Raising a lower bound a few operators at a time: 8 electrons in 8 orbitals of the molecule N=C(Cl)Cl

The molecule CHCl₂N (SMILES N=C(Cl)Cl, with its heavy atoms numbered from the left). Bond lengths in Å: N–C 1.24; N–H 1.01. We keep 8 electrons in 8 localized RHF/6-31G orbitals, and freeze the other 40. Filled in the mean field: 1 = σ(N–H), 2 = sp(N), 3 = π(N–C), 4 = p(Cl4). Empty: 5 = π*(N–C), 6 = σ*(N–H), 7 = outer sp(N), 8 = outer p(N). Outer orbitals lie beyond the valence shells.

Let a_p and b_p remove an up and a down electron from orbital p, and E_pq = a_p†a_q + b_p†b_q. Then H = Σ h_pq E_pq + ½ Σ (pq|rs) (E_pq E_rs − δ_qr E_ps) is defined by these rounded integrals, with h_pq = h_qp and (pq|rs) = (qp|rs) = (rs|pq). Any others are set to zero. That can drop small repulsion integrals. With that and the rounding, this H is only a model of the active space. Energies are in millihartree.
h11 = −3856, h22 = −3641, h33 = −3306, h44 = −2254, h55 = −2923, h66 = −2715, h77 = −2213, h88 = −2196, h12 = −155, h16 = −531, h17 = −12, h26 = −22, h27 = 572, h34 = 18, h35 = −469, h38 = 435, h45 = 180, h48 = −68, h58 = 335, h67 = −26
(11|11) = 758, (11|22) = 516, (11|33) = 448, (11|44) = 176, (11|55) = 438, (11|66) = 677, (11|77) = 454, (11|88) = 467, (22|22) = 738, (22|33) = 478, (22|44) = 206, (22|55) = 471, (22|66) = 484, (22|77) = 617, (22|88) = 494, (33|33) = 510, (33|44) = 237, (33|55) = 505, (33|66) = 408, (33|77) = 415, (33|88) = 447, (44|44) = 519, (44|55) = 257, (44|66) = 169, (44|77) = 197, (44|88) = 198, (55|55) = 524, (55|66) = 400, (55|77) = 408, (55|88) = 434, (66|66) = 666, (66|77) = 431, (66|88) = 434, (77|77) = 564, (77|88) = 448, (88|88) = 472
(12|12) = 32, (13|13) = 26, (15|15) = 26, (16|16) = 171, (17|17) = 12, (18|18) = 14, (23|23) = 35, (25|25) = 38, (26|26) = 29, (27|27) = 134, (28|28) = 19, (35|35) = 157, (36|36) = 13, (37|37) = 12, (38|38) = 67, (45|45) = 18, (56|56) = 16, (57|57) = 12, (58|58) = 75, (67|67) = 18, (68|68) = 17, (78|78) = 42
(11|12) = 27, (11|16) = 52, (11|26) = 36, (11|27) = −112, (11|34) = −24, (11|35) = 137, (11|38) = −76, (11|45) = −44, (11|48) = 10, (11|58) = −95, (22|12) = 30, (22|16) = 139, (22|27) = −169, (22|34) = −24, (22|35) = 150, (22|38) = −93, (22|45) = −44, (22|48) = 15, (22|58) = −111, (22|67) = −13, (33|16) = 97, (33|27) = −91, (33|35) = 31, (33|38) = −82, (33|45) = −45, (33|58) = −57, (44|16) = 23, (44|26) = −11, (44|35) = −38, (44|38) = −15, (44|45) = 50, (55|16) = 101, (55|27) = −99, (55|38) = −99, (55|45) = −44, (55|58) = −52, (66|12) = 18, (66|26) = 31, (66|27) = −107, (66|34) = −21, (66|35) = 123, (66|38) = −71, (66|45) = −39, (66|48) = 10, (66|58) = −89, (66|67) = 14, (77|12) = 24, (77|16) = 110, (77|27) = −114, (77|34) = −19, (77|35) = 123, (77|38) = −69, (77|45) = −36, (77|48) = 11, (77|58) = −88, (77|67) = −13, (88|12) = 14, (88|16) = 95, (88|27) = −94, (88|34) = −17, (88|35) = 107, (88|38) = −67, (88|45) = −40, (88|48) = 10, (88|58) = −84
(12|16) = 13, (12|17) = −10, (12|26) = 25, (12|35) = 21, (12|67) = −18, (13|15) = 25, (13|23) = 13, (13|25) = 16, (13|36) = 15, (13|56) = 17, (13|68) = −17, (13|78) = 13, (15|23) = 15, (15|25) = 18, (15|36) = 15, (15|56) = 18, (15|68) = −18, (15|78) = 15, (16|27) = −69, (16|35) = 52, (16|38) = −55, (16|45) = −12, (16|58) = −58, (16|67) = −11, (17|26) = −13, (17|67) = 10, (18|56) = −10, (23|25) = 34, (23|56) = 10, (23|57) = −10, (23|68) = −10, (23|78) = 32, (25|28) = −11, (25|56) = 12, (25|57) = −11, (25|68) = −11, (25|78) = 32, (26|35) = 13, (26|67) = −13, (27|35) = −59, (27|38) = 64, (27|45) = 14, (27|58) = 68, (28|37) = 14, (28|57) = 14, (34|35) = −26, (34|58) = 13, (35|38) = −27, (35|48) = 10, (35|58) = −85, (36|56) = 14, (36|68) = −11, (37|57) = 11, (38|45) = 12, (38|58) = 50, (48|58) = −10, (56|68) = −13, (68|78) = −10

E₀ is the lowest energy of this finite-basis H for 8 electrons with total spin 0. ⟨H⟩ is linear in the moments γ_pq = ⟨E_pq⟩ and Γ(pq|rs) = ⟨E_pq E_rs⟩ − δ_qr γ_ps, the spin-free one- and two-electron reduced density matrices (RDMs). As H is real, we can take the state to be real, with γ_pq = γ_qp and Γ(pq|rs) = Γ(rs|pq) = Γ(qp|sr). Minimizing ⟨H⟩ over all values of the moments that meet a chosen set of necessary conditions is a semidefinite program, and gives a lower bound (the variational 2-RDM method, or bootstrap).

Our operators are the excitations E_pq, the triplet excitations M_pq = √6 b_p†a_q, the singlet pairs S_pq = b_q a_p + b_p a_q, the triplet pairs T_pq = √6 a_q a_p, the hole pairs S† and T†, and c_p = √2 a_p and c†. The square roots only clear fractions. Averaging a state over all directions of its spin leaves γ and Γ unchanged, so we always do so, for trial states too. Then γ and Γ determine the averages of our operators' products. Normal ordering gives
⟨E_pq†E_rs⟩ = δ_pr γ_qs + Γ(qp|rs)
⟨M_pq†M_rs⟩ = 3δ_pr γ_qs − Γ(qp|rs) − 2Γ(qs|rp)
⟨S_pq†S_rs⟩ = Γ(pr|qs) + Γ(ps|qr)
⟨T_pq†T_rs⟩ = Γ(pr|qs) − Γ(ps|qr)
For holes, add 2δ_pq w_rs + 2δ_rs w_pq − δ_ps w_rq − δ_rq w_ps to each Γ(pq|rs), where w = δ − γ.

The N-representability conditions that we impose are:
- Sum rules, two for the number of electrons and one for the total spin: Σ γ_pp = 8, Σ_r Γ(pq|rr) = 7γ_pq and Σ_r Γ(pr|rq) = −2γ_pq.
- Box bounds: 0 ≤ γ_pp ≤ 2, 0 ≤ Γ(pp|qq) ≤ 4, and any other γ is within ±1 and Γ within ±2.
- ⟨A†A⟩ ≥ 0 for each single operator A above.
- The square O†O has ⟨O†O⟩ ≥ 0 for every real combination O of the operators in a chosen basis, so that their moment matrix ⟨A†B⟩ is positive semidefinite. It has a block for each type of operator, and the constant 1 counts as type E. Complete blocks give the P (S, T), Q (S†, T†) and G (E, M) conditions.

This H is small enough to diagonalize, so we do that first. To make a trial state, we take the main kets of the exact lowest state, and optimize and round their amplitudes. This trial state, which we don't normalize, gives an upper bound. In its kets, pq creates the singlet pair a_p†b_q† + a_q†b_p†, and pp creates a_p†b_p†.
ψ = 500|11 22 33 44⟩ − 97|11 22 44 55⟩ − 42|22 33 44 66⟩ − 27|11 33 44 77⟩ + 14|11 22 33 45⟩ − 14|11 33 44 55⟩ + 12|11 27 35 44⟩ + 10|11 22 33 48⟩ − 10|11 22 44 88⟩ + 10|16 22 38 44⟩ − 9|11 26 33 44⟩ + 9|13 22 44 56⟩ + 9|22 44 55 66⟩ − 8|11 27 38 44⟩ + 8|16 27 33 44⟩ − 7|11 22 34 55⟩ − 7|11 33 44 66⟩ − 6|11 22 35 44⟩ + 6|11 44 55 77⟩ − 5|11 22 33 55⟩ − 5|22 33 44 55⟩ + 4|11 23 44 78⟩ − 4|11 26 35 44⟩ + 4|11 33 44 58⟩ + 4|12 33 44 55⟩ − 4|12 33 44 67⟩ − 4|16 22 35 44⟩ + 4|17 22 33 44⟩ + 3|11 22 34 58⟩ − 3|11 22 38 44⟩ − 3|11 27 33 45⟩ + 3|11 27 44 58⟩ − 3|11 33 44 88⟩ + 3|16 22 33 45⟩ − 3|16 22 44 58⟩ − 3|16 27 44 55⟩ + 3|33 44 66 77⟩ − 2|11 22 48 55⟩ − 2|11 27 33 44⟩ − 2|12 33 44 66⟩ − 2|22 33 44 88⟩ + |16 35 44 77⟩ − |16 38 44 77⟩ − |27 35 44 66⟩ + |27 38 44 66⟩
Its energy is U ≈ −15613.344, and its correlation energy, counted from its first ket, is 82. The orbitals hold 1.98, 1.98, 1.92, 2.00, 0.08, 0.02, 0.01 and 0.01 electrons. By the gap we mean U minus the lower bound, and by a gain or loss a rise or fall of the lower bound. We also solve with complete blocks beforehand, and use that bound and E₀ to judge our progress and decide when to stop.

We start from the 196 operators that come nearest to annihilating ψ, and add 6 by a quick search that, after each solve, takes the candidate with the highest estimated gain per operator. That gives this basis:
Block E: all but the constant, E11, E22, E33, E44, E51, E52, E53, E54, E63, E64, E71, E73, E74, E81, E82, E83 and E84
Block M: all but M51, M52, M54, M61, M62, M63, M64, M71, M72, M73, M74, M81, M82, M83 and M84
Block S: all but S11, S12, S13, S14, S22, S23, S24, S33, S34 and S44
Block S†: all but S56†, S57†, S58†, S66†, S67†, S68†, S77† and S78†
Block T: all but T12, T13, T14, T23, T24 and T34
Block T†: all but T56†, T57†, T58†, T67†, T68† and T78†
Block c: c5, c6, c7, c8
Block c†: c1†, c2†, c3†, c4†
The bound is then −15939.

At each step we look for single operators or small groups that would rule out the current minimizer, and shortlist them, mainly by cheap estimates that use ψ. We try each candidate by solving again, and keep the one that raises the bound most per operator. Those that we show or work through are picked afterwards: the winner, and a sample that favours large gains and violations. Choices are made before rounding, and ties or very near ties are broken arbitrarily. Gains, losses and computed bounds follow from the rounded gaps, so a very small gain or loss shows as zero. Moments, matrix entries, weights and other diagnostics are each rounded from unrounded values, so they can disagree in the last digits, or show as zero when small. Numbers are computed in floating point unless they are called proved. Proved bounds are rounded outwards, and the windows between them come from the printed numbers, as do percentages. By the minimizer we mean the optimal moments, taken near their analytic centre if they aren't unique.

In tables, O combines the new operators, and perhaps some already in the basis, so that its square has a negative average at the minimizer.

Steps 1 to 6, showing only what we keep:
step | gap | add | O | ⟨O†O⟩ | in ψ | gain
1 | 326 | E82 | E37 + 0.6 E82 | −1.7 | 0.73 | 95
2 | 231.0 | E53 | E48 + 0.7 E53 | −1.9 | 0.93 | 57.7
3 | 173.3 | S33 | S66 + 0.6 S33 | −3.5 | 1.4 | 54.8
4 | 118.5 | S11 | S77 + 0.6 S11 | −3.5 | 1.4 | 32.7
5 | 85.8 | E83 | E27 + 0.5 E43 − 0.4 E16 + 0.2 E83 + 0.1 E72 | −0.063 | 0.054 | 18.9
6 | 66.9 | E22, E44 | E16 + 0.7 E22 − 0.7 E44 + 0.2 E61 | −0.17 | 0.051 | 22.4

The dual solution is a certificate: it writes ⟨H⟩ as the bound plus nonnegative terms, such as weighted squares. A term's slack is its value in ψ, so the slacks add up to the gap and show where the bound, or ψ, falls short. In a tight certificate, an operator's square can therefore have a large weight only if the operator nearly annihilates ψ. A certificate's split into squares isn't unique, so squares that we quote in different places can come from different splits. If a square averages to −v at the minimizer, forcing it up to zero should raise the bound by about kv²/2, where k is its stiffness. A new operator often gains more than that, since it allows other squares too. One extra solve gives the stiffness of every square: 1/k = gᵀ(∇²Φ)⁻¹g, where g is the gradient of that average with respect to the independent moments, and Φ = −μ Σ log det is the interior-point solver's barrier, summed over the blocks and scalar inequalities, at the central path's point with μ = gap/200.

Step 7. The gap is 44.5. We try 28 candidates, and show 11.
Slack in each block or other part of the certificate, leaving out any that rounds to zero: E 25.7, M 7.6, S 4.0, S† 5.1, T 0.6, T† 1.5.
Terms with most slack, taking at most one from each block: the square of E27 − 0.55 E16 + 0.53 E38 + 0.31 E58 + … with weight 308 has 9; the square of M16 + 0.63 M35 − 0.54 M58 − 0.33 M43 + … with weight 28 has 3.6; the square of S66 + 0.59 S77 − 0.46 S16 + 0.35 S88 + … with weight 70 has 2.4.
(a) The minimizer has Γ(25|28) = 0.22 (0.02 in ψ; coefficient −22 in ⟨H⟩, counting every term with this moment), Γ(27|27) = −0.25 (−0.11 in ψ; coefficient 134 in ⟨H⟩), Γ(22|22) = 1.92, Γ(55|88) = 0.01, Γ(57|87) = 0.001, Γ(58|85) = −0.01 and Γ(77|77) = 0.00. For O = S77 − 0.9 S58 + 0.2 S22,
⟨O†O⟩ = 2Γ(77|77) + 0.81[Γ(55|88) + Γ(58|85)] + 0.08Γ(22|22) − 3.6Γ(57|87) + 0.8Γ(27|27) − 0.72Γ(25|28) = 0.00 + 0.00 + 0.15 + 0.00 − 0.20 − 0.16 = −0.21, against 0.077 in ψ.
Adding S22 would give the enlarged matrix the lowest eigenvalue −0.14, whose eigenvector's square has stiffness 250, which suggests a gain of 2.5. It gains 7.6.
(b) The minimizer has Γ(17|26) = 0.19 (−0.02 in ψ; coefficient −26 in ⟨H⟩) and Γ(22|77) = 0.023 (0.006 in ψ). For A = M27 and B = M61,
⟨A†A⟩ = 3γ77 − 2Γ(22|77) − Γ(27|72) = 0.011
⟨A†B⟩ = −Γ(16|27) − 2Γ(17|26) = −0.45, ⟨B†B⟩ = 3γ11 − 2Γ(11|66) − Γ(16|61) = 5.85
So O = A + 0.1B has ⟨O†O⟩ = −0.021, against 0.068 in ψ.
Adding M61 would give eigenvalue −0.21 and stiffness 20, so we expect 0.4. It gains 6.6.
(c) The minimizer has Γ(11|11) = 1.908 (1.97 in ψ), Γ(44|66) = 0.083 (0.04 in ψ), Γ(44|44) = 1.941 (1.99 in ψ), γ11 = 1.953, γ44 = 1.969, γ66 = 0.047, Γ(11|44) = 3.878, Γ(11|66) = 0.002 and Γ(66|66) = 0.040. For O = E11 − E44 + 0.7 E66,
⟨O†O⟩ = [γ11 + Γ(11|11)] + [γ44 + Γ(44|44)] + 0.49[γ66 + Γ(66|66)] − 2Γ(11|44) + 1.4Γ(11|66) − 1.4Γ(44|66) = 3.861 + 3.910 + 0.043 − 7.756 + 0.003 − 0.116 = −0.055, against 0.0078 in ψ.
Adding E11 would give eigenvalue −0.058 and stiffness 1300, so we expect 2.2. It gains 5.6.
Gains from other candidates: E63 → 1.2; E71 → 1.2; M72 → 5.7; S56† → 3.5; S66† → 5.9; S77† → 3.5; S78† → 0.8; T56† and T57† → 0.1.
We keep S22, which takes a singlet pair from sp(N). To see why S77 and S22 go together, note that S77|11 33 44 77⟩ = S22|11 22 33 44⟩. These kets have amplitudes −27 and 500 in ψ, so they cancel in S77 + 0.054 S22. Its square averages to 0.00011 in ψ, against 0.012 for S77 alone. The new certificate has S22 in the square of S77 − 0.38 S58 + 0.35 S66 + 0.1 S22 + …, with weight 103, and its cross terms with S22 supply 41 of the coefficient 134 of Γ(27|27) in ⟨H⟩.

Step 8. The gap is 36.9. We try 25 candidates, and show 10.
(a) The minimizer has Γ(17|26) = 0.19 (−0.02 in ψ; coefficient −26 in ⟨H⟩) and Γ(11|22) = 3.88 (3.93 in ψ). For A = S12† and B = S67†,
⟨A†A⟩ = 2 − γ11 − γ22 + Γ(11|22) + Γ(12|21) = 0.028
⟨A†B⟩ = Γ(16|27) + Γ(17|26) = 0.277, ⟨B†B⟩ = 2 − γ66 − γ77 + Γ(66|77) + Γ(67|76) = 1.94
So O = A − 0.14B has ⟨O†O⟩ = −0.012, against 0.023 in ψ.
Adding S67† would give eigenvalue −0.029 and stiffness 140, so we expect 0.1. It gains 0.7.
(b) The minimizer has Γ(28|37) = −0.16 (0.02 in ψ; coefficient 28 in ⟨H⟩), Γ(22|33) = 3.78, Γ(23|32) = −1.89, Γ(27|38) = −0.10, Γ(77|88) = 0.010 and Γ(78|87) = −0.008. For O = S78 + 0.1 S23,
⟨O†O⟩ = [Γ(77|88) + Γ(78|87)] + 0.01[Γ(22|33) + Γ(23|32)] + 0.2[Γ(27|38) + Γ(28|37)] = 0.002 + 0.019 − 0.052 = −0.031, against 0.0089 in ψ.
Adding S23 would give eigenvalue −0.038 and stiffness 1500, so we expect 1.1. It gains 2.0.
(c) The minimizer has Γ(15|36) = −0.33 (−0.02 in ψ; coefficient 30 in ⟨H⟩). For A = M16, B = M35, C = M53 and D = M61,
⟨A†A⟩ = 3γ66 − 2Γ(11|66) − Γ(16|61) = 0.13
⟨A†B⟩ = −2Γ(13|56) − Γ(16|53) = 0.10, ⟨B†B⟩ = 3γ55 − 2Γ(33|55) − Γ(35|53) = 0.24
⟨A†C⟩ = −2Γ(15|36) − Γ(16|35) = 0.73, ⟨B†C⟩ = −3Γ(35|35) = 1.02, ⟨C†C⟩ = 3γ33 − 2Γ(33|55) − Γ(35|53) = 5.63
⟨A†D⟩ = −3Γ(16|16) = 0.80, ⟨B†D⟩ = −2Γ(15|36) − Γ(16|35) = 0.73, ⟨C†D⟩ = −2Γ(13|56) − Γ(16|53) = 0.10, ⟨D†D⟩ = 3γ11 − 2Γ(11|66) − Γ(16|61) = 5.85
So O = A + 0.8B − 0.3C − 0.2D has ⟨O†O⟩ = −0.28, against 0.16 in ψ.
Adding M61 would give eigenvalue −0.21 and stiffness 15, so we expect 0.3. It gains 6.0.
Gains from other candidates: E11 → 5.9; M52 → 0.8; M72 → 3.7; S56† → 3.6; S66† → 4.9; T34 → 0.4; T58† → 0.4.
We keep M61, which moves an electron from σ(N–H) to σ*(N–H) and flips its spin. Note that M16|22 33 44 66⟩ = −M61|11 22 33 44⟩. These kets have amplitudes −42 and 500 in ψ, so they cancel in M16 − 0.084 M61. Its square averages to 0.0026 in ψ, against 0.044 for M16 alone. The new certificate has M61 in the square of M16 − 0.37 M27 + 0.33 M35 − 0.16 M61 + …, with weight 43, and its cross terms with M61 supply 42 of the coefficient 171 of Γ(16|16) in ⟨H⟩.

Step 9. The gap is 30.9. We try 24 candidates, and show 8.
(a) The minimizer has Γ(33|66) = 0.07 (0.04 in ψ) and γ11 = 1.962 (1.980 in ψ). For A = M36, B = M41, C = M46 and D = M51,
⟨A†A⟩ = 3γ66 − 2Γ(33|66) − Γ(36|63) = 0.010
⟨A†B⟩ = −Γ(14|36) − 2Γ(16|34) = 0.002, ⟨B†B⟩ = 3γ11 − 2Γ(11|44) − Γ(14|41) = 0.021
⟨A†C⟩ = −2Γ(34|66) − Γ(36|64) = −0.004, ⟨B†C⟩ = 3γ16 − Γ(14|46) − 2Γ(16|44) = −0.013, ⟨C†C⟩ = 3γ66 − 2Γ(44|66) − Γ(46|64) = 0.022
⟨A†D⟩ = −Γ(15|36) − 2Γ(16|35) = 0.29, ⟨B†D⟩ = −2Γ(11|45) − Γ(14|51) = −0.26, ⟨C†D⟩ = −Γ(15|46) − 2Γ(16|45) = −0.22, ⟨D†D⟩ = 3γ11 − 2Γ(11|55) − Γ(15|51) = 5.56
So O = A − 0.9B − 0.7C − 0.1D has ⟨O†O⟩ = −0.057, against 0.016 in ψ.
Adding M51 would give eigenvalue −0.047 and stiffness 52, so we expect 0.1. It gains 0.9.
(b) The minimizer has Γ(44|44) = 1.940 (1.99 in ψ), Γ(11|11) = 1.925 (1.97 in ψ), Γ(44|66) = 0.065 (0.042 in ψ), γ11 = 1.962, γ44 = 1.969, γ66 = 0.038, Γ(11|44) = 3.898, Γ(11|66) = 0.001 and Γ(66|66) = 0.029. For O = E11 − E44 + 0.7 E66,
⟨O†O⟩ = [γ11 + Γ(11|11)] + [γ44 + Γ(44|44)] + 0.49[γ66 + Γ(66|66)] − 2Γ(11|44) + 1.4Γ(11|66) − 1.4Γ(44|66) = 3.887 + 3.909 + 0.033 − 7.796 + 0.001 − 0.091 = −0.057, against 0.0078 in ψ.
Adding E11 would give eigenvalue −0.052 and stiffness 1800, so we expect 2.4. It gains 5.5.
Gains from other candidates: E73 → 0.8; M52 → 0.8; M72 → 3.8; M83 → 1.0; S66† → 3.5; T34 → 0.4.
We keep E11, which counts the electrons in σ(N–H). The sum E11 + E66 counts the electrons in σ(N–H) and σ*(N–H) together, and that number fluctuates much less than its parts: its variance is 0.0023 in ψ, against 0.034 for E11 alone. The new certificate has E11 in the square of E11 + 0.87 E66 − 0.66 E44 + 0.45 E35 + …, with weight 95.

Step 10. The gap is 25.38. We try 26 candidates, and show 8.
Slack by part: E 14.4, M 4.1, S 2.3, S† 3.1, T 0.6, T† 0.9.
Terms with most slack: the square of E27 + 0.74 E38 − 0.67 E16 + 0.39 E45 + … with weight 214 has 4.4; the square of S35† + 0.89 S22† + 0.89 S12† + 0.67 S33† + … with weight 30 has 1.6; the square of M16 − 0.39 M27 + 0.17 M11 − 0.12 M61 + … with weight 72 has 1.1.
(a) The minimizer has Γ(28|37) = −0.16 (0.02 in ψ; coefficient 28 in ⟨H⟩), Γ(22|33) = 3.78, Γ(23|32) = −1.89, Γ(27|38) = −0.11, Γ(77|88) = 0.005 and Γ(78|87) = −0.005. For O = S78 + 0.1 S23,
⟨O†O⟩ = [Γ(77|88) + Γ(78|87)] + 0.01[Γ(22|33) + Γ(23|32)] + 0.2[Γ(27|38) + Γ(28|37)] = 0.000 + 0.019 − 0.054 = −0.035, against 0.0089 in ψ.
Adding S23 would give eigenvalue −0.038 and stiffness 1900, so we expect 1.4. It gains 2.67.
(b) The minimizer has Γ(22|22) = 1.951 (1.978 in ψ) and Γ(27|27) = −0.15 (−0.11 in ψ; coefficient 134 in ⟨H⟩). For A = S22† and B = S77†,
⟨A†A⟩ = 4 − 4γ22 + 2Γ(22|22) = 0.008
⟨A†B⟩ = 2Γ(27|27) = −0.305, ⟨B†B⟩ = 4 − 4γ77 + 2Γ(77|77) = 3.95
So O = A + 0.1B has ⟨O†O⟩ = −0.014, against 0.013 in ψ.
Adding S77† would give eigenvalue −0.023 and stiffness 1200, so we expect 0.32. It gains 0.88.
(c) The minimizer has Γ(28|37) = −0.16 (0.02 in ψ; coefficient 28 in ⟨H⟩) and Γ(27|27) = −0.15 (−0.11 in ψ; coefficient 134 in ⟨H⟩). For A = M27, B = M38 and C = M72,
⟨A†A⟩ = 3γ77 − 2Γ(22|77) − Γ(27|72) = 0.02
⟨A†B⟩ = −2Γ(23|87) − Γ(27|83) = −0.003, ⟨B†B⟩ = 3γ88 − 2Γ(33|88) − Γ(38|83) = 0.02
⟨A†C⟩ = −3Γ(27|27) = 0.46, ⟨B†C⟩ = −Γ(27|38) − 2Γ(28|37) = 0.42, ⟨C†C⟩ = 3γ22 − 2Γ(22|77) − Γ(27|72) = 5.89
So O = A + B − 0.1C has ⟨O†O⟩ = −0.083, against 0.015 in ψ.
Adding M72 would give eigenvalue −0.076 and stiffness 5.0, so we expect 0.01. It gains 3.73.
Gains from other candidates: the constant → 3.09; E52 → 1.17; M52 → 0.74; S66† → 1.62; T58† → 0.37.
We keep M72, which moves an electron from sp(N) to outer sp(N) and flips its spin. Note that M27|11 33 44 77⟩ = −M72|11 22 33 44⟩. These kets have amplitudes −27 and 500 in ψ, so they cancel in M27 − 0.054 M72. Its square averages to 0.00089 in ψ, against 0.018 for M27 alone.

Step 11. The gap is 21.65. We try 24 candidates, and show 12.
(a) The minimizer has Γ(27|45) = −0.20 (−0.02 in ψ; coefficient 28 in ⟨H⟩). For A = E27, B = E54, C = E53 and D = E72,
⟨A†A⟩ = γ77 + Γ(27|72) = 0.0229
⟨A†B⟩ = Γ(27|45) = −0.196, ⟨B†B⟩ = γ44 + Γ(45|54) = 1.90
⟨A†C⟩ = Γ(27|35) = 0.118, ⟨B†C⟩ = γ34 + Γ(35|54) = −0.01, ⟨C†C⟩ = γ33 + Γ(35|53) = 1.89
⟨A†D⟩ = Γ(27|27) = −0.114, ⟨B†D⟩ = Γ(27|54) = 0.02, ⟨C†D⟩ = Γ(27|53) = −0.03, ⟨D†D⟩ = γ22 + Γ(27|72) = 1.98
So O = A + 0.1B − 0.06C + 0.06D has ⟨O†O⟩ = −0.011, against 0.022 in ψ.
Adding E54 would give eigenvalue −0.035 and stiffness 850, so we expect 0.52. It gains 4.00.
(b) The minimizer has Γ(28|37) = −0.10 (0.02 in ψ; coefficient 28 in ⟨H⟩), Γ(22|33) = 3.77, Γ(23|32) = −1.89, Γ(27|38) = −0.10, Γ(77|88) = 0.004 and Γ(78|87) = 0.000. For O = S78 + 0.1 S23,
⟨O†O⟩ = [Γ(77|88) + Γ(78|87)] + 0.01[Γ(22|33) + Γ(23|32)] + 0.2[Γ(27|38) + Γ(28|37)] = 0.0040 + 0.0188 − 0.0400 = −0.0172, against 0.0089 in ψ.
Adding S23 would give eigenvalue −0.019 and stiffness 4200, so we expect 0.76. It gains 0.93.
Gains from other candidates: the constant → 3.05; E33 → 3.05; E51 → 0.45; M52 → 1.07; M82 → 0.42; M83 → 1.49; S66† → 1.77; S68† → 0.06; T12 → 0.11; T24 → 0.25.
We keep E54, which moves an electron from p(Cl4) to π*(N–C).

Step 12. The gap is 17.65. We try 25 candidates, and show 8.
Terms with most slack: the square of E27 − 0.89 E16 + 0.65 E38 − 0.29 E22 + … with weight 222 has 1.8; the square of S12† + 0.99 S35† + 0.9 S22† + 0.79 S33† + … with weight 26 has 1.4.
(a) The minimizer has γ66 = 0.0292 (0.021 in ψ), Γ(11|11) = 1.954 (1.974 in ψ), Γ(11|66) = 0.0027 (0.008 in ψ), γ11 = 1.9709 and Γ(66|66) = 0.026. For O = E11 + E66 − 2,
⟨O†O⟩ = [γ11 + Γ(11|11)] + [γ66 + Γ(66|66)] + 4 + 2Γ(11|66) − 4γ11 − 4γ66 = 3.9249 + 0.0552 + 4.0000 + 0.0054 − 7.8836 − 0.1168 = −0.0149, against 0.0023 in ψ.
Adding the constant would give eigenvalue −0.0042 and stiffness 120000, so we expect 1.1. It gains 2.51.
(b) The minimizer has Γ(22|48) = 0.16 (0.08 in ψ; coefficient 30 in ⟨H⟩) and Γ(33|77) = 0.027 (0.019 in ψ). For A = M37, B = M42 and C = M82,
⟨A†A⟩ = 3γ77 − 2Γ(33|77) − Γ(37|73) = 0.008
⟨A†B⟩ = −Γ(24|37) − 2Γ(27|34) = −0.003, ⟨B†B⟩ = 3γ22 − 2Γ(22|44) − Γ(24|42) = 0.012
⟨A†C⟩ = −2Γ(27|38) − Γ(28|37) = 0.29, ⟨B†C⟩ = −2Γ(22|48) − Γ(24|82) = −0.25, ⟨C†C⟩ = 3γ22 − 2Γ(22|88) − Γ(28|82) = 5.90
So O = A − 0.6B − 0.08C has ⟨O†O⟩ = −0.017, against 0.016 in ψ.
Adding M82 would give eigenvalue −0.023 and stiffness 650, so we expect 0.17. It gains 0.61.
(c) The minimizer has Γ(22|33) = 3.782 (3.812 in ψ) and Γ(28|37) = −0.08 (0.02 in ψ; coefficient 28 in ⟨H⟩). For A = S23† and B = S78†,
⟨A†A⟩ = 2 − γ22 − γ33 + Γ(22|33) + Γ(23|32) = 0.004
⟨A†B⟩ = Γ(27|38) + Γ(28|37) = −0.184, ⟨B†B⟩ = 2 − γ77 − γ88 + Γ(77|88) + Γ(78|87) = 1.98
So O = A + 0.1B has ⟨O†O⟩ = −0.013, against 0.011 in ψ.
Adding S78† would give eigenvalue −0.016 and stiffness 73, so we expect 0.01. It gains 0.62.
Gains from other candidates: E33 → 2.51; M52 → 0.62; S23 → 0.86; S66† → 1.45; T24 → 0.13.
We keep the constant.

Step 13. The gap is 15.14. We try 28 candidates.
The off-diagonal moments that lower the minimizer's energy most, relative to ψ, are Γ(22|35) = −0.060 (−0.036 in ψ; coefficient 300 in ⟨H⟩), Γ(11|35) = −0.060 (−0.036 in ψ; coefficient 274 in ⟨H⟩) and γ38 = −0.017 (−0.010 in ψ; coefficient 870 in ⟨H⟩).
As a check, we then solve for each operator not yet in block E, with these gains: E33 → 0.00; E51 → 0.35; E52 → 0.85; E63 → 0.37; E64 → 0.09; E71 → 0.26; E73 → 0.30; E74 → 0.31; E81 → 0.41; E84 → 0.11.
And for each not yet in block M: M51 → 0.32; M52 → 0.31; M54 → 0.47; M62 → 0.12; M63 → 0.05; M64 → 0.09; M71 → 0.02; M73 → 0.24; M74 → 0.01; M81 → 0.08; M82 → 0.62; M83 → 1.15; M84 → 0.06.
And for each not yet in block S: S12 → 0.20; S13 → 0.02; S14 → 0.16; S23 → 0.88; S24 → 0.01; S34 → 0.36; S44 → 0.01.
And for each not yet in block S†: S56† → 0.11; S57† → 0.04; S58† → 0.12; S66† → 1.15; S67† → 0.02; S68† → 0.07; S77† → 0.64; S78† → 0.45.
And for each not yet in block T: T12 → 0.10; T13 → 0.01; T14 → 0.00; T23 → 0.00; T24 → 0.09; T34 → 0.42.
The best of these is also the best of our candidates. We keep S66†, which puts a singlet pair into σ*(N–H). Note that S11†|22 33 44 66⟩ = S66†|11 22 33 44⟩. These kets have amplitudes −42 and 500 in ψ, so they cancel in S11† + 0.084 S66†. Its square averages to 0.00061 in ψ, against 0.028 for S11† alone. The new certificate has S66† in the square of S11† + 0.82 S22† + 0.45 S12† + 0.12 S66† + …, with weight 35, and its cross terms with S66† supply 13 of the coefficient 29 of Γ(26|26) in ⟨H⟩.

Step 14. The gap is 13.99. We try 26 candidates, and show 11.
(a) The minimizer has Γ(28|37) = −0.07 (0.02 in ψ; coefficient 28 in ⟨H⟩). For A = M27, B = M38, C = M72 and D = M83,
⟨A†A⟩ = 3γ77 − 2Γ(22|77) − Γ(27|72) = 0.027
⟨A†B⟩ = −2Γ(23|87) − Γ(27|83) = 0.0118, ⟨B†B⟩ = 3γ88 − 2Γ(33|88) − Γ(38|83) = 0.017
⟨A†C⟩ = −3Γ(27|27) = 0.368, ⟨B†C⟩ = −Γ(27|38) − 2Γ(28|37) = 0.239, ⟨C†C⟩ = 3γ22 − 2Γ(22|77) − Γ(27|72) = 5.91
⟨A†D⟩ = −Γ(27|38) − 2Γ(28|37) = 0.239, ⟨B†D⟩ = −3Γ(38|38) = 0.15, ⟨C†D⟩ = −2Γ(23|87) − Γ(27|83) = 0.01, ⟨D†D⟩ = 3γ33 − 2Γ(33|88) − Γ(38|83) = 5.73
So O = A + 0.6B − 0.1C − 0.06D has ⟨O†O⟩ = −0.015, against 0.020 in ψ.
Adding M83 would give eigenvalue −0.024 and stiffness 120, so we expect 0.03. It gains 1.09.
(b) The minimizer has Γ(22|22) = 1.958 (1.978 in ψ). For A = S22†, B = S77† and C = S55†,
⟨A†A⟩ = 4 − 4γ22 + 2Γ(22|22) = 0.013
⟨A†B⟩ = 2Γ(27|27) = −0.245, ⟨B†B⟩ = 4 − 4γ77 + 2Γ(77|77) = 3.96
⟨A†C⟩ = 2Γ(25|25) = −0.15, ⟨B†C⟩ = 2Γ(57|57) = 0.03, ⟨C†C⟩ = 4 − 4γ55 + 2Γ(55|55) = 3.79
So O = A + 0.06B + 0.04C has ⟨O†O⟩ = −0.0079, against 0.0023 in ψ.
Adding S77† would give eigenvalue −0.016 and stiffness 800, so we expect 0.10. It gains 0.86.
Gains from other candidates: E52 → 0.74; E64 → 0.10; E71 → 0.23; M52 → 0.31; M63 → 0.11; M73 → 0.21; S23 → 0.90; S34 → 0.41; S68† → 0.04.
We keep M83, which moves an electron from π(N–C) to outer p(N) and flips its spin.

Step 15. The gap is 12.90. We try 26 candidates, and show 10.
Terms with most slack: the square of E27 − 0.99 E16 + 0.69 E38 − 0.48 + … with weight 228 has 1.4; the square of S12† + 0.96 S22† + 0.94 S33† + 0.78 S11† + … with weight 29 has 1.1.
(a) The minimizer has Γ(22|22) = 1.962 (1.978 in ψ) and Γ(25|25) = −0.080 (−0.053 in ψ; coefficient 38 in ⟨H⟩). For A = S22†, B = S33†, C = S55† and D = S77†,
⟨A†A⟩ = 4 − 4γ22 + 2Γ(22|22) = 0.017
⟨A†B⟩ = 2Γ(23|23) = 0.0285, ⟨B†B⟩ = 4 − 4γ33 + 2Γ(33|33) = 0.153
⟨A†C⟩ = 2Γ(25|25) = −0.159, ⟨B†C⟩ = 2Γ(35|35) = −0.753, ⟨C†C⟩ = 4 − 4γ55 + 2Γ(55|55) = 3.80
⟨A†D⟩ = 2Γ(27|27) = −0.246, ⟨B†D⟩ = 2Γ(37|37) = −0.091, ⟨C†D⟩ = 2Γ(57|57) = 0.03, ⟨D†D⟩ = 4 − 4γ77 + 2Γ(77|77) = 3.96
So O = A + 0.7B + 0.2C + 0.08D has ⟨O†O⟩ = −0.014, against 0.012 in ψ.
Adding S77† would give eigenvalue −0.017 and stiffness 1700, so we expect 0.25. It gains 0.76.
(b) The minimizer has Γ(11|33) = 3.786 (3.802 in ψ) and Γ(22|33) = 3.794 (3.812 in ψ). For A = T13†, B = T23† and C = T68†,
⟨A†A⟩ = 6 − 3γ11 − 3γ33 + Γ(11|33) − Γ(13|31) = 0.0145
⟨A†B⟩ = −3γ12 + Γ(12|33) − Γ(13|32) = −0.01336, ⟨B†B⟩ = 6 − 3γ22 − 3γ33 + Γ(22|33) − Γ(23|32) = 0.0144
⟨A†C⟩ = Γ(16|38) − Γ(18|36) = 0.162, ⟨B†C⟩ = Γ(26|38) − Γ(28|36) = −0.031, ⟨C†C⟩ = 6 − 3γ66 − 3γ88 + Γ(66|88) − Γ(68|86) = 5.90
So O = A + 0.8B − 0.02C has ⟨O†O⟩ = −0.00079, against 0.0081 in ψ.
Adding T68† would give eigenvalue −0.0020 and stiffness 2500, so we expect 0.01. It gains 0.02.
Gains from other candidates: E84 → 0.08; M51 → 0.22; M51, M52 and M81 → 0.78; M51, M52 and M82 → 0.84; M52 → 0.26; S12 → 0.16; S23 → 0.39; T24 → 0.05.
We keep S77†, which puts a singlet pair into outer sp(N). Note that S22†|11 33 44 77⟩ = S77†|11 22 33 44⟩. These kets have amplitudes −27 and 500 in ψ, so they cancel in S22† + 0.054 S77†. Its square averages to 0.0044 in ψ, against 0.016 for S22† alone.

Steps 16 to 23, showing only what we keep:
step | gap | add | O | ⟨O†O⟩ | in ψ | gain
16 | 12.14 | E52 | E15 − 0.8 E28 + 0.7 E25 + 0.1 E52 | −0.016 | 0.011 | 0.48
17 | 11.66 | S23 | S78 + 0.07 S23 | −0.0062 | 0.0029 | 0.37
18 | 11.29 | M54 | M58 + 0.6 M55 + 0.1 M85 − 0.06 M54 + 0.02 M53 | −0.0053 | 0.0080 | 0.30
19 | 10.99 | M52 | M37 + 0.7 M42 − 0.6 M18 − 0.4 M15 + 0.07 M52 | −0.017 | 0.0069 | 0.28
20 | 10.71 | E63 | E18 + 0.3 E15 + 0.05 E63 | −0.0026 | 0.0016 | 0.23
21 | 10.48 | E71 | (no short one found with round coefficients and a sizeable violation) | – | – | 0.24
22 | 10.24 | E51 | E15 + E25 + 0.07 E52 + 0.06 E51 − 0.02 E82 | −0.0038 | 0.0086 | 0.20
23 | 10.04 | E81 | E36 + 0.8 E18 + 0.5 E15 + 0.05 E63 + 0.05 E81 + 0.04 E51 | −0.0036 | 0.0056 | 0.17

With 24 operators added, the bound is −15623.21 and the gap is 9.87. We stop here to keep the program small.

To judge what completing one block would gain, we can add up kv²/2 over the negative eigenvectors that it would have at the last minimizer:
block | lowest eigenvalue | Σ kv²/2 | gain
E | −0.0026 | 0.05 | 0.42
M | −0.012 | 0.04 | 0.61
S | −0.010 | 0.05 | 0.40
S† | −0.0050 | 0.08 | 0.25
T | −0.0037 | 0.13 | 0.37
T† | −0.0022 | <0.01 | 0.03
Completing every block, which gives all of P, Q and G, would leave a gap of 8.23. Adding the T1 and T2 conditions as well, ⟨O†O + OO†⟩ ≥ 0 for every cubic O, would leave 1.290.

To see which of the first 18 choices still matter, we take each out of the final basis in turn:
operators | gain when added | loss if removed now
E82 | 95 | 0.07
E53 | 57.7 | 46.6
S33 | 54.8 | 1.79
S11 | 32.7 | 0.66
E83 | 18.9 | 10.83
E22, E44 | 22.4 | 9.28
S22 | 7.6 | 1.57
M61 | 6.0 | 3.70
E11 | 5.5 | 3.36
M72 | 3.73 | 1.61
E54 | 4.00 | 3.02
1 | 2.51 | 1.90
S66† | 1.15 | 1.22
M83 | 1.09 | 0.33
S77† | 0.76 | 0.69
E52 | 0.48 | 0.27
S23 | 0.37 | 0.35
M54 | 0.30 | 0.33

The sum-of-squares certificate for the conditions that we chose, rounded to rational numbers and verified in exact arithmetic, proves E₀ ≥ −15623.22. These are some of its main squares:
weight | operator | slack
448 | E27 + 0.3 E38 − 0.22 E16 + 0.17 E44 + … | 0.7
405 | E16 − 0.28 E66 − 0.25 E11 + 0.63 + … | 0.6
241 | E66 + 0.99 E11 + 0.41 E35 − 2.51 + … | 0.6
129 | E35 − 0.54 E58 + 0.37 E22 − 0.47 + … | 0.4
85 | M16 − 0.34 M27 − 0.23 M38 − 0.17 M11 + … | 0.3
49 | S22† + 0.59 S11† + 0.45 S33† + 0.37 S12† + … | 0.3
Since E27 takes an electron from the nearly empty outer sp(N), it nearly annihilates ψ, and its square averages to only 0.017 there.

With the trial state, we have proved −15623.22 ≤ E₀ ≤ −15613.34, a window of 9.88, or 12% of ψ's correlation energy. Our earlier diagonalization gave E₀ ≈ −15614.47, so the lower bound is off by 8.75 and the upper by 1.13.